Certifying the spin gap of a C₁₀H₁₀ hydrocarbon with one pentagon in the Pariser–Parr–Pople model

The molecule is C₁₀H₁₀, with the SMILES C=CC1=CC(=C)C(=C)C1=C. Its 10 carbons, numbered in that order, have one π orbital each, and the 10 bonds are 1–2–3–4–5–6, 7–8, 9–10, 3–9, 5–7 and 7–9. The Hamiltonian is H = −t Σ hᵢⱼ + U Σ nᵢ↑nᵢ↓ + Σ Vᵢⱼ(nᵢ − 1)(nⱼ − 1), where hᵢⱼ = Σσ (c†ᵢσ cⱼσ + h.c.) hops along a bond. Here t = 2.4 eV and U = 8 eV. The geometry is idealized as flat, with bonds of 1.4 Å, regular rings, radial bonds from the rings and 120° angles in the chains; 1–2–3–9 is trans. The last sum has each pair of atoms once. At r Å apart, Vᵢⱼ is the screened form U/(2√(1 + 0.6117r²)) rounded to 0.01 eV, which at the shortest distances gives 2.70 eV at 1.40 Å, 1.97 eV at 2.265 Å and 1.87 eV at 2.42 Å.

For 10 π electrons in this finite lattice model, E(S) is the lowest energy with total spin S. Which spin lies lowest, and by how much?

Bounds are rounded outwards (lower ones down, upper ones up). Gaps and percentages come from the rounded numbers.

The Hückel levels are −5.686, −3.594, −2.876, −1.767, −0.788, 0.893, 1.381, 2.592, 4.769 and 5.077 eV, so 10 free electrons close a shell below a gap of 1.681 eV. Atom by atom, the frontier orbitals are (0.32, 0.11, −0.29, −0.35, 0.17, 0.53, −0.12, −0.36, 0.15, 0.46) at −0.788 eV and (0.41, −0.15, −0.36, 0.43, 0.20, −0.53, 0.02, −0.06, −0.14, 0.39) at 0.893 eV. The odd ring on atoms 3, 4, 5, 7 and 9 puts the graph outside Lieb's theorem. The table has the first four of the six possible spins.

S | multiplets | free electrons | E(S) ≤ (Lanczos vector)
0 | 19,404 | −29.42 | −18.516
1 | 29,700 | −27.74 | −17.376
2 | 12,375 | −24.59 | −15.515
3 | 1,925 | −19.13 | −12.138

The trial states suggest Δ = E(1) − E(0) ≈ 1.140 eV, but a positive lower bound on Δ needs a lower bound on E(1) above −18.516 eV. We minimize ⟨H⟩ over moments for which ⟨A†B⟩ is a positive semidefinite matrix, and verify the dual solution in interval arithmetic. The sector enters as ⟨A†Z⟩ = 0 for Z = Σnᵢ − 10 and the total Sᶻ − S and S⁺, which annihilate a multiplet's top state. Rung 0 draws A and B from 1, cᵢσ, nᵢ, nᵢ↑nᵢ↓, cᵢ↑cᵢ↓ and the spins Sᵢ, and each later rung adds a family, all together with adjoints, spin-rotated images and i ↔ j.

rung | added | moments | seconds | E(0) ≥ | E(1) ≥ | Δ ≥ | Δ ≤
0 | – | 335 and 615 | 0.4 | −29.414 | −27.654 | −9.138 | 12.038
1 | nᵢ↓cᵢ↑ on the 10 atoms | 470 and 885 | 0.7 | −20.613 | −19.729 | −1.213 | 3.237
2 | c†ᵢσ cⱼσ′ and cᵢσ cⱼσ′ on the 10 bonds | 1018 and 2355 | 9.5 | −19.840 | −18.804 | −0.288 | 2.464
3 | Sᶻᵢcⱼ↑ + S⁻ᵢcⱼ↓ on the 10 bonds | 1462 and 3243 | 17 | −19.110 | −18.171 | 0.345 | 1.734

Rung 3 is the first to prove Δ > 0, and the last bracket is 122% as wide as the expected gap. For the other spins, rung 1 without the condition on S⁺ gives E(S) ≥ −17.508 eV for all S ≥ 2. So the ground state is a singlet, and these bounds put every other spin at least 0.345 eV higher. The differences of each rung's two lower bounds, 0.884, 1.036 and 0.939 eV from rung 1 on, are only estimates. At rung 1, a rotation-invariant mixture with only ⟨S²⟩ ≥ 2 has 470 moments and gives E(1) ≥ −20.613 eV, a loss of 0.884 eV. Keeping Sᶻ = 1 but dropping the condition on S⁺ gives −19.729 eV, with no loss at these digits.

Some uncertified moments at rung 3, beside the trial states', are:

moment | S = 0, optimum | S = 0, trial | S = 1, optimum | S = 1, trial
⟨Sᶻ₁⟩ | 0.000 | 0.000 | 0.150 | 0.211
⟨Sᶻ₂⟩ | 0.000 | 0.000 | −0.007 | −0.040
⟨Sᶻ₃⟩ | 0.000 | 0.000 | 0.089 | 0.153
⟨Sᶻ₄⟩ | 0.000 | 0.000 | 0.140 | 0.188
⟨Sᶻ₅⟩ | 0.000 | 0.000 | −0.003 | −0.019
⟨Sᶻ₆⟩ | 0.000 | 0.000 | 0.285 | 0.334
⟨Sᶻ₇⟩ | 0.000 | 0.000 | 0.024 | 0.016
⟨Sᶻ₈⟩ | 0.000 | 0.000 | 0.109 | −0.019
⟨h₁₂⟩ | 1.553 | 1.600 | 1.388 | 1.363
⟨h₂₃⟩ | 0.851 | 0.778 | 0.988 | 1.028
⟨h₃₄⟩ | 1.273 | 1.364 | 0.948 | 0.685
⟨h₃₉⟩ | 0.806 | 0.721 | 0.919 | 0.960
⟨h₄₅⟩ | 0.930 | 0.820 | 1.114 | 1.241
⟨h₅₆⟩ | 1.362 | 1.460 | 1.064 | 1.018
⟨h₅₇⟩ | 0.754 | 0.678 | 0.815 | 0.688
⟨h₇₈⟩ | 1.459 | 1.523 | 1.302 | 1.528
electrons per orbital at −1.767 | 1.847 | 1.849 | 1.739 | 1.767
electrons per orbital at −0.788 | 1.673 | 1.739 | 1.148 | 1.091
electrons per orbital at 0.893 | 0.291 | 0.243 | 0.772 | 0.948
electrons per orbital at 1.381 | 0.200 | 0.182 | 0.364 | 0.204

For the plain Hubbard model on the same graph, in units of t, the first rungs give these lower bounds on Δ.

model | E(0) ≤ | E(1) ≤ | difference | rung 1 | rung 2
Hubbard, U = 1t | −9.985 | −9.412 | 0.573 | 0.353 | 0.377
Hubbard, U = 2t | −8.149 | −7.668 | 0.481 | −0.049 | 0.026
Hubbard, U = 4t | −5.606 | −5.261 | 0.345 | −0.556 | −0.419